Temple's bound for an excited level of He₂H₃⁶⁺ as a piece of the triangular lattice

Nuclei 1–5, of charges 1, 2, 1, 2, 1, are fixed in the xy plane at (0,0), (1,1), (3,1), (5,1) and (6,2), with x in units of 0.75 and y in units of 0.75√3. An electron in ℝ³, at distances r₁, …, r₅ from them, has H = −½Δ − 1/r₁ − 2/r₂ − 1/r₃ − 2/r₄ − 1/r₅ in atomic units. We enclose the lowest level E that transforms like x under C₂h, about the centroid, from a trial function's mean ⟨H⟩ and variance σ².

Bounds are rounded outwards (lower ones down, upper ones up), and gaps come from the printed numbers. Each basis's ⟨H⟩ and Eckart's numerator are rounded up, and ρ and Eckart's denominator down.

The point group C₂h makes the sites within {1,5} and {2,4} equivalent. The distances, which the sums use unrounded, are
site | to 1 | to 2 | to 3 | to 4 | to 5 | others' charge/distance, summed
1 | 0 | 1.5 | 2.60 | 3.97 | 5.20 | 2.41
2 | 1.5 | 0 | 1.5 | 3 | 3.97 | 2.25
3 | 2.60 | 1.5 | 0 | 1.5 | 2.60 | 3.44

All trial functions below have E's symmetry. If ρ is at most the next level of that symmetry, then ⟨(H−E)(H−ρ)⟩ ≥ 0, so E ≥ ⟨H⟩ − σ²/(ρ − ⟨H⟩) once ⟨H⟩ < ρ. Birman–Schwinger with N Sturmian shells on each of the 5 sites and a bounded tail certifies these floors under the first three such levels:
N | lowest | second | third | time
2 | −6.75 | −4.59 | −3.70 | 20 ms
4 | −4.89 | −3.06 | −2.52 | 20 ms
6 | −4.44 | −2.76 | −2.33 | 40 ms
8 | −4.32 | −2.71 | −2.27 | 80 ms
12 | −4.26 | −2.69 | −2.25 | 1.0 s
14 | −4.244 | −2.679 | −2.242 | 2.4 s
So take ρ = −2.68.

As a first trial function u, add up
e^(−2rᵢ²) for i = 1, and its negative for i = 5;
2e^(−0.4rᵢ²) + 10e^(−2rᵢ²) + 7e^(−12rᵢ²) for i = 2, and its negative for i = 4.
With T = −½Δ and V = T − H, normalized u has ⟨T⟩ = 2.33, ⟨V⟩ = 6.49, ‖Tu‖² = 17.29, 2⟨Tu,Vu⟩ = 53.47 and ⟨V²⟩ = 57.95. So ⟨H⟩ is in [−4.16, −4.15] and σ² = ‖Hu‖² − ⟨H⟩² ≈ 17.29 − 53.47 + 57.95 − 17.30, from unrounded integrals, is at most 4.47, which gives E ≥ −4.16 − 4.47/1.47 ≥ −7.21.

Now give each site Gaussians with exponents 0.04×2.5ʲ, j = 0–32 for s, 0–16 for p, 0–7 for d and 2–5 for f, and keep their combinations of that symmetry; the interval integrals take 7.4 s. Temple uses the Ritz vector, and Lehmann's bound is Temple's maximized over the basis, which grows in j or in angular momentum, whichever gives the smaller σ². The split is the percentage of σ² within 0.06 of a site, from 0.06 to 0.6, and beyond 0.6 (uncertified).
basis | size | ⟨H⟩ | σ² ≤ | split | Temple | Lehmann | its gap/(−E)
s, j≤4 | 10 | −4.016 | 4.60 | 39/53/8 | −7.46 | −6.11 | 50%
s, j≤7 | 16 | −4.197 | 3.18 | 86/12/2 | −6.30 | −5.42 | 29%
s, j≤11 | 24 | −4.202 | 0.688 | 89/4/7 | −4.66 | −4.59 | 9.2%
s, j≤16 | 34 | −4.2028 | 0.137 | 47/17/36 | −4.293 | −4.289 | 2.0%
sp, j≤16 | 136 | −4.2238 | 0.0661 | 95/2/3 | −4.267 | −4.262 | 0.90%
sp, j≤21 | 146 | −4.22382 | 0.00990 | 67/11/22 | −4.2303 | −4.2298 | 0.14%
sp, j≤26 | 156 | −4.22382 | 0.00407 | 20/27/53 | −4.2265 | −4.2261 | 0.054%
spd, j≤26 | 204 | −4.224077 | 0.00108 | 61/13/26 | −4.22478 | −4.22474 | 0.016%
spd, j≤32 | 216 | −4.224077 | 0.000478 | 11/30/59 | −4.22439 | −4.22435 | 0.0065%
spdf, j≤32 | 264 | −4.2240960 | 0.000111 | 42/22/36 | −4.224168 | −4.224157 | 0.0014%
In the last row Temple's bound is 0.000111/1.54 ≈ 7.2×10⁻⁵ under ⟨H⟩, and beats the Sturmian floor −4.244.

Raising the top exponent from 93132 to 9.1×10⁶ divides σ² by 6.7 and lifts Temple's bound by 0.037, while the unrounded ⟨H⟩ moves by 2×10⁻⁸. A missing cusp costs variance in proportion to (charge × ψ)² at the site. The best ψ has |ψ| = 0.12 at {1,5}, |ψ| = 1.2 at {2,4} and |ψ| < 0.0001 at {3}, which, counting every site, predicts shares of <1%, 100% and <1%; within 0.06 of the sites, the row sp, j≤16 has <1%, 100% and <1%. In the row s, j≤7, Lehmann's vector cuts Temple's error, measured from −4.2240960, 1.7-fold although only 75% of it is the wanted state; 8% is the last row's second Ritz state, at −2.67.

Leaving out some of the 264 functions moves the two unrounded bounds as follows:
left out | ⟨H⟩ rises by | Lehmann falls by
j>11 | 2.4×10⁻⁵ | 0.18
exponents up to 0.1 | 4.7×10⁻⁸ | 3.1×10⁻⁷
p | 0.0016 | 0.0067
d | 0.00014 | 0.00081
f | 1.8×10⁻⁵ | 0.00019
those on {1,5} | 0.0020 | 0.0015
those on {2,4} | 0.34 | 0.61
those on {3} | 0.00022 | 0.0022

The second level's floor from N = 2, −4.59, is under E itself and can't serve as ρ. With ρ = −3.06 from N = 4, Temple's last gap would be 9.5×10⁻⁵ in place of 7.2×10⁻⁵. Lehmann's method with two levels under ρ = −2.25 gives E ≥ −4.224144. Its floor for the second level of this symmetry, with the second Ritz value, puts that level in [−2.67409, −2.67397], which is [1.55000, 1.55018] above E. By Eckart's inequality, at most (⟨H⟩ − E)/(ρ − E) ≤ 4.8×10⁻⁵/1.54 ≤ 3.2×10⁻⁵ of the last Ritz vector's squared norm lies outside the true state. Altogether −4.224144 ≤ E ≤ −4.224096.